Bottom of the lowest band, from local energies, in a one-dimensional lattice without a centre of inversion

A particle in the infinite continuum has H = −∇² + V, where

V = 0.6 C₁ + C₂ + 0.4 C₃
C₁ = cos x
C₂ = sin x
C₃ = cos 2x

Here x is the position times the lattice's wave number b, and energies are in units of ħ²b²/2m. Bound the least energy E₀, which is measured from V's mean.

Bounds are rounded outwards (lower ones down, upper ones up). Percentages come from the printed numbers.

Term by term V ≥ −(0.6×1 + 1×1 + 0.4×1) = −2, and subdividing the cell proves V ≥ v = −1.47. To improve on E₀ ≥ −1.47, write H = (∇ + ∇S)†·(∇ + ∇S) + ε, with S real and periodic. Here ε = V + ∇²S − |∇S|² is the local energy of exp(−S). The first term is nonnegative and annihilates exp(−S), so min ε ≤ E₀ ≤ max ε (Barta).

Build S from C₁, C₂ and C₃. Each symmetrized wave C below has −∇²C = tC, so its coefficient in ∇Cᵢ·∇Cⱼ is that in CᵢCⱼ times (tᵢ + tⱼ − t)/2.

wave | t | size at most
C₁ | 1 | 1
C₂ | 1 | 1
C₃ | 4 | 1
C₄ = sin 2x | 4 | 1
C₅ = cos 3x | 9 | 1
C₆ = sin 3x | 9 | 1
C₇ = cos 4x | 16 | 1

C₁² = 1/2 + (1/2) C₃, so |∇C₁|² = 1/2 − (1/2) C₃
C₁C₂ = (1/2) C₄, so ∇C₁·∇C₂ = −(1/2) C₄
C₁C₃ = (1/2) C₁ + (1/2) C₅, so ∇C₁·∇C₃ = C₁ − C₅
C₂² = 1/2 − (1/2) C₃, so |∇C₂|² = 1/2 + (1/2) C₃
C₂C₃ = −(1/2) C₂ + (1/2) C₆, so ∇C₂·∇C₃ = −C₂ − C₆
C₃² = 1/2 + (1/2) C₇, so |∇C₃|² = 2 − 2 C₇

For S = s₁C₁ + s₂C₂ + s₃C₃, ε has mean −0.5 s₁² − 0.5 s₂² − 2 s₃², and its terms include C₁ times 0.6 − s₁ − 2 s₁s₃, C₂ times 1 − s₂ + 2 s₂s₃ and C₃ times 0.4 − 4 s₃ + 0.5 s₁² − 0.5 s₂².

The coefficients 0.6, 1 and 0.1 would make ∇²S cancel V. Tuned for a term-by-term estimate, S = 0.1 C₁ + 0.9 C₂ gives
ε = −0.41 + 0.5 C₁ + 0.1 C₂ + 0.09 C₄.
The waves add up to at most 0.6900 in size, so E₀ ≥ −1.100.

Tuned for the true minimum, S = 0.24 C₁ + 0.75 C₂ + 0.023 C₃ gives
ε = −0.311108 + 0.34896 C₁ + 0.2845 C₂ + 0.05555 C₃ + 0.18 C₄ + 0.01104 C₅ + 0.0345 C₆ + 0.001058 C₇.
At x = 3π/2, ε ≈ −0.616, and subdivision proves −0.620 ≤ ε ≤ 0.36 everywhere.

Since min ε is concave in S, it can be maximized numerically, and then proved by subdivision. The listed waves join S in order of their terms' sizes in the last ε above. The shortfall is measured from the upper end of −0.547858 ≤ E₀ ≤ −0.547857, which Ritz's method and a Schur complement give in 55 fully symmetric functions (the ground state is positive, so it has that symmetry).

waves in S | rounded coefficients of C₁, C₂, C₃ | E₀ ≥ | relative shortfall | time
C₁, C₂ and C₃ | 0.24, 0.75, 0.023 | −0.619 | 13% | 18 ms
+ C₄, C₆ | 0.35, 0.84, 0.030 | −0.568 | 3.7% | 15 ms
+ C₅, C₇ | 0.40, 0.90, 0.019 | −0.5530 | 0.94% | 15 ms
+ 7 more from the previous row's ε | 0.42, 0.93, 0.017 | −0.5491 | 0.23% | 42 ms
+ 14 more from the previous row's ε | 0.42, 0.93, 0.015 | −0.54855 | 0.13% | 80 ms

Second-order perturbation theory gives −0.6²×(1/2)/1 − 1²×(1/2)/1 − 0.4²×(1/2)/4 ≈ −0.7000, which is provably too low, by about 28% of |E₀|.

Scale V by λ, and compare the first row's bound and relative shortfall with those of the Schur complement on the 5 functions of least t, which lowers λV among the rest to a floor proved afresh for each λ. Barta's bounds use the unrounded coefficients.

λ | E₀ at most | floor of λV | rounded coefficients in S | Barta | Schur
0.25 | −0.04373849 | −0.368 | 0.11, 0.23, 0.016 | −0.0658 (50%) | −0.04373928 (0.0018%)
1 | −0.547857 | −1.47 | 0.24, 0.75, 0.023 | −0.619 (13%) | −0.54833 (0.086%)
4 | −3.811 | −5.88 | 0.50, 1.8, 0.04 | −3.904 (2.4%) | −3.898 (2.3%)
16 | −19.17 | −23.6 | 1.0, 3.7, 0.11 | −19.29 (0.63%) | −22.9 (19%)

Barta's bound is the higher only at λ = 16.